One electron on the bare nuclei of C₄H₅F₃S (SMILES FC(F)(F)C1(S)CC1)

The 13 nuclei of C₄H₅F₃S are fixed by this idealized Z-matrix, in bohr and degrees:
F1
C2 F1 2.55
F3 C2 2.55 F1 108
F4 C2 2.55 F1 107 F3 −115
C5 C2 2.85 F1 111 F3 120
S6 C5 3.35 C2 115 F1 −65
C7 C5 2.85 C2 119 F1 80
C8 C7 2.85 C5 60 C2 110
H9 S6 2.55 C5 98 C2 −50
H10 C7 2.05 C5 119 C8 105
H11 C7 2.05 C5 118 C8 −110
H12 C8 2.05 C5 119 C7 −105
H13 C8 2.05 C5 118 C7 110
One nonrelativistic electron in ℝ³ has H = −½Δ − Σ Zᵢ/rᵢ in atomic units. We enclose the deepest levels of this ion, C₄H₅F₃S⁷¹⁺.

Bounds are rounded outwards (lower ones down, upper ones up). Percentages come from the printed numbers.

Near a nucleus Z, the other 12 attract by Φ + U₁ + U₂ + …, where the multipole Uₗ has the angular mean square (Mₗrˡ)²/(2l+1), so M₁ is the field. Its 1s level should be near e = −Z²/2 − Φ. Distances are shown rounded, but all sums use them unrounded.
F1: Φ = 6/2.55 + 9/4.13 + 9/4.10 + 6/4.45 + 16/5.97 + 6/6.02 + 6/6.99 + 1/6.39 + 1/7.38 + 1/6.01 + 1/8.66 + 1/7.60 ≈ 13.317, so e ≈ −53.817. The fields, 0.92 from C2, 0.54 from F4, 0.53 from F3, 0.45 from S6 and 8 more, combine to M₁ = 2.54; M₂ = 0.522 and M₃ = 0.144.
F3: Φ = 9/4.13 + 6/2.55 + 9/4.10 + 6/4.41 + 16/5.71 + 6/7.01 + 6/6.19 + 1/4.62 + 1/8.63 + 1/7.64 + 1/7.53 + 1/6.31 ≈ 13.470, so e ≈ −53.970. The fields, 0.92 from C2, 0.53 from F4, 0.53 from F1, 0.49 from S6 and 8 more, combine to M₁ = 2.53; M₂ = 0.510 and M₃ = 0.144.
F4: Φ = 2×9/4.10 + 6/2.55 + 6/4.53 + 16/7.54 + 6/5.54 + 6/5.46 + 1/7.69 + 1/7.54 + 1/5.06 + 1/7.44 + 1/4.91 ≈ 13.170, so e ≈ −53.670. The fields, 0.92 from C2, 0.54 from F1, 0.53 from F3, 0.29 from C5 and 8 more, combine to M₁ = 2.53; M₂ = 0.528 and M₃ = 0.148.
S6: Φ = 9/5.97 + 6/5.24 + 9/5.71 + 9/7.54 + 6/3.35 + 6/5.28 + 6/5.25 + 1/2.55 + 1/5.47 + 1/7.02 + 1/5.42 + 1/6.98 ≈ 10.541, so e ≈ −138.541. The fields, 0.53 from C5, 0.28 from F3, 0.25 from F1, 0.22 from C2 and 8 more, combine to M₁ = 1.71; M₂ = 0.258 and M₃ = 0.063.

Cutting space into disjoint balls and their exterior, with Neumann conditions, lowers every level. For a nucleus alone in a ball of radius d, the slopes of hydrogen's regular s and p solutions at Zd give floors, in units of Z²: S (d = 0.9) has its first two levels above −0.501×256 and −0.127×256; F (d = 1) has its first two levels above −0.501×81 and −0.149×81; C (d = 0.7) has no level under −0.522×36; H (d = 0.5) has no level under −3.056. In S6's ball the others attract by at most Σ Z/(distance − 0.9) ≈ 9/5.07 + 6/4.34 + 9/4.81 + 9/6.64 + 6/2.45 + 6/4.38 + 6/4.35 + 1/1.65 + 1/4.57 + 1/6.12 + 1/4.52 + 1/6.08, which rounds up to 13.0. The exterior's potential is harmonic, so it is lowest on some ball's surface. For each ball, here are that attraction, the floors under its first two levels, and the floor under the potential on its surface.
ball | others | first | second | surface
F1 | 17.7 | −58.3 | −29.8 | −26.7
C2 | 24.8 | −43.6 | – | −33.4
F3 | 17.9 | −58.5 | −30.0 | −26.9
F4 | 17.5 | −58.1 | −29.6 | −26.5
C5 | 23.0 | −41.8 | – | −31.6
S6 | 13.0 | −141.3 | −45.6 | −30.8
C7 | 17.7 | −36.5 | – | −26.3
C8 | 17.8 | −36.6 | – | −26.4
H9 (the worst H) | 18.1 | −21.2 | – | −20.1
So at most 4 levels lie under ρ = −45.6, set by S6's second level, and the ground energy is at least −141.3, against −2592 for the united atom. The balls tried give no ρ a full hartree above the 1s levels of C, so those aren't enclosed.

With that count, Temple's lower bound lies about σ²/(−45.6 − e) under the energy of a trial function with variance σ². A plain 1s has σ² ≈ M₁²/Z² + 9M₂²/2Z⁴ + 45M₃²/Z⁶. The factor 1 + Σ Uₗ(1/(lZ²) + r/((l+1)Z)), over l ≤ L, cancels those multipoles and gains about 9M₁²/4Z⁴ + 15M₂²/2Z⁶ + 525M₃²/8Z⁸.
F1: σ² ≈ 2.54²/81 + 0.522²/1458 + 0.144²/11810 ≈ 0.080, and with every remainder bounded it is at most 0.081, costing 0.081/8.22 = 0.0099. Polarizing gains 0.0022 + 3.8×10⁻⁶ + 3.2×10⁻⁸, and leaves σ² ≤ 0.00033, 4.0×10⁻⁵, 3.7×10⁻⁵ for L = 1, 2, 3.
F3: σ² ≈ 2.53²/81 + 0.510²/1458 + 0.144²/11810 ≈ 0.079, and with every remainder bounded it is at most 0.080, costing 0.080/8.37 = 0.0096. Polarizing gains 0.0022 + 3.7×10⁻⁶ + 3.2×10⁻⁸, and leaves σ² ≤ 0.00032, 3.9×10⁻⁵, 3.6×10⁻⁵ for L = 1, 2, 3.
F4: σ² ≈ 2.53²/81 + 0.528²/1458 + 0.148²/11810 ≈ 0.079, and with every remainder bounded it is at most 0.080, costing 0.080/8.07 = 0.0099. Polarizing gains 0.0022 + 3.9×10⁻⁶ + 3.3×10⁻⁸, and leaves σ² ≤ 0.00034, 3.9×10⁻⁵, 3.6×10⁻⁵ for L = 1, 2, 3.
S6: σ² ≈ 1.71²/256 + 0.258²/14564 + 0.063²/372827 ≈ 0.011, and with every remainder bounded it is at most 0.012, costing 0.012/92.9 = 0.00013. Polarizing gains 0.00010 + 3.0×10⁻⁸ + 6.1×10⁻¹¹, and leaves σ² ≤ 5.4×10⁻⁶, 8.4×10⁻⁸, 7.2×10⁻⁸ for L = 1, 2, 3.

Lehmann's method treats the 4 functions together: if (H−λ)(H−ρ) is negative on the span of m of them, m levels lie between λ and ρ. Terms between sites are bounded by Cauchy–Schwarz. This and Ritz's upper bounds take 0.6 s of interval arithmetic. The table has each level's enclosure without polarization, its widths before rounding as L grows, and the best enclosure.
level | near | L=0 | widths at L=1, 2, 3 | best | width/Φ
1 | S6 | [−138.54096, −138.54082] | 6×10⁻⁸, 8×10⁻¹⁰, 7×10⁻¹⁰ | [−138.540927865, −138.540927864] | 9×10⁻⁹%
2 | F3 | [−53.9791, −53.9695] | 4×10⁻⁵, 4×10⁻⁶, 4×10⁻⁶ | [−53.971734, −53.971729] | 4×10⁻⁵%
3 | F1 | [−53.8272, −53.8173] | 4×10⁻⁵, 4×10⁻⁶, 4×10⁻⁶ | [−53.819593, −53.819588] | 4×10⁻⁵%
4 | F4 | [−53.6801, −53.6701] | 4×10⁻⁵, 4×10⁻⁶, 4×10⁻⁶ | [−53.672402, −53.672397] | 4×10⁻⁵%

The F levels spread over at least 0.299, from F3 up to F4. To more digits F1's e is in [−53.8173600, −53.8173599], so level 3 lies between 0.00222 and 0.00224 below it. The balls' −141.3 was 2.0% too low.